8 + 12 unequal charges on the sphere S² with the Gaussian core exp(−3r²)

20 classical particles lie on the unit sphere in ℝ³: 8 of kind A with charge q = 1 and 12 of kind B with charge q = 2. A pair at chord distance r has the energy qq′ times exp(−3r²). Enclose the lowest total energy E₀.

Bounds are rounded outwards (lower ones down, upper ones up). Unless stated otherwise, gaps come from the printed bounds.

With t = x·y = 1 − r²/2, two unit charges have f(t) = exp(6t − 6). The zonal polynomials of S² are P₁ = t, P₂ = (3t² − 1)/2, P₃ = (5t³ − 3t)/2, P₄ = (35t⁴ − 30t² + 3)/8, … By the addition theorem, Σ_ij z_i z_j P_k(t_ij) ≥ 0 for any weights z.

First take z = q. Then any h = Σ c_k P_k ≤ f with c₁, c₂, … ≥ 0 gives E₀ ≥ [1024c₀ − 56h(1)]/2, as Σq = 32 and Σq² = 56. That is the Delsarte–Yudin problem for M = 128/7 ≈ 18.286 equal particles. If their low multipoles vanished, a particle's partners would have Σ t^j = M⟨t^j⟩ − 1, with the uniform average ⟨t^j⟩, that is −1, 5.0952, −1, 2.6571, −1, 1.6122, … The best h of degree m touches f at the nodes t of their Gauss or Radau rule, with weights w, and proves 28 Σ w f. The table uses the unrounded t and w.
m | t (w) | f(t) | lower bound
1 | −0.058 (17.29) | 0.001752 | 0.8
2 | −1 (4.27), 0.251 (13.01) | 6.144×10⁻⁶, 0.01121 | 4.0
3 | −0.610 (8.45), 0.470 (8.84) | 6.380×10⁻⁵, 0.04158 | 10.30
4 | −1 (1.83), −0.356 (8.54), 0.561 (6.91) | 6.144×10⁻⁶, 0.0002920, 0.07183 | 13.97
5 | −0.807 (4.36), −0.130 (7.28), 0.614 (5.65) | 1.954×10⁻⁵, 0.001134, 0.09889 | 15.864
6 | −1 (0.8), −0.689 (4.62), −0.054 (6.56), 0.627 (5.32) | 6.144×10⁻⁶, 3.962×10⁻⁵, 0.001792, 0.1064 | 16.177

A single h touches f at the same t for all pairs, whatever their charges. Instead give pairs of the kinds a and b their own h_ab = c_ab + Σ G_k[a, b] P_k ≤ f. If the matrices G_k are positive semidefinite, each multipole term T_k = ½ Σ_ij q_i q_j G_k[a_i, a_j] P_k(t_ij) is nonnegative, and E is a constant plus Σ_pairs qq′(f − h_ab) + Σ T_k. A certificate of degree 4, checked in interval arithmetic, is
h_AA = 0.05838 + 0.167 P₁ + 0.1811 P₂ + 0.1393 P₃ + 0.0667 P₄
h_AB = 0.05545 + 0.1472 P₁ + 0.1569 P₂ + 0.112 P₃ + 0.0468 P₄
h_BB = 0.05117 + 0.1298 P₁ + 0.136 P₂ + 0.091 P₃ + 0.0336 P₄
The G_k pass an exact positivity test, with determinants 8.8×10⁻⁶, 1.2×10⁻⁵, 0.00013, 5.1×10⁻⁵. The constant is qq′c_ab for each pair, less ½q² Σ_k G_k[a, a] for each particle:
E₀ ≥ 28 × 0.05838 + 192 × 0.05545 + 264 × 0.05117 − 4 × 0.5541 − 24 × 0.3904 = 14.20392.

Semidefinite programs give the best certificates. The middle columns are the dual optimum's nearest shell with at least 0.05 partners, as t (partners), and are uncertified.
degree | A around A | A around B | B around B | lower bound | seconds
1 | −0.016 (7) | −0.044 (8) | −0.072 (11) | 0.8 | 0.06
2 | 0.311 (5.9) | 0.271 (5.76) | 0.231 (8.45) | 4.1 | 0.07
4 | 0.658 (4.27) | 0.588 (2.49) | 0.527 (4.92) | 14.22 | 0.2
5 | 0.737 (3.88) | 0.64 (1.71) | 0.572 (4.36) | 16.196 | 0.2
7 | 0.785 (3.41) | 0.647 (1.29) | 0.581 (4.44) | 16.602 | 0.2
12 | 0.789 (3.48) | 0.641 (1.15) | 0.588 (4.4) | 16.665 | 0.5
20 | 0.791 (3.33) | 0.642 (1.14) | 0.588 (4.4) | 16.667 | 0.8

The best of 800 numerical descents (point group D2d) has its nearest pairs in these ranges (up to four in a row).
pairs | t (partners) | energy of all such pairs
A around A | 0.81 (2), 0.68 (0.5), 0.55 (0.5), −0.62 (1) | 2.969
A around B | 0.72 to 0.69 (1), 0.6 (0.67), 0.28 (0.67), 0.15 to 0.08 (1.67) | 5.974
B around B | 0.6 to 0.54 (4), −0.09 (0.67), −0.18 (2), −0.33 (1.33) | 7.827
So 16.667 ≤ E₀ ≤ 16.770. Relative to the upper bound, the gap is 3.5% with a single h of degree 6, and with matrices 95% at degree 1, 76% at 2, 15% at 4, 3.4% at 5, 1.0% at 7, 0.63% at 12 and 0.61% at 20.

From unrounded values, the last gap comes from f − h on AB pairs (32%), f − h on BB pairs (15%), T₈ (13%), f − h on AA pairs (10%) and other terms, each no larger (30% in all). In the degree-20 certificate, the top eigenvectors of G₁, G₂, …, times the charges, weight a B 1.79, 1.74, 1.66, 1.5, 1.22, 0.73, 0.02, −0.71 times as much as an A, against the charge ratio 2.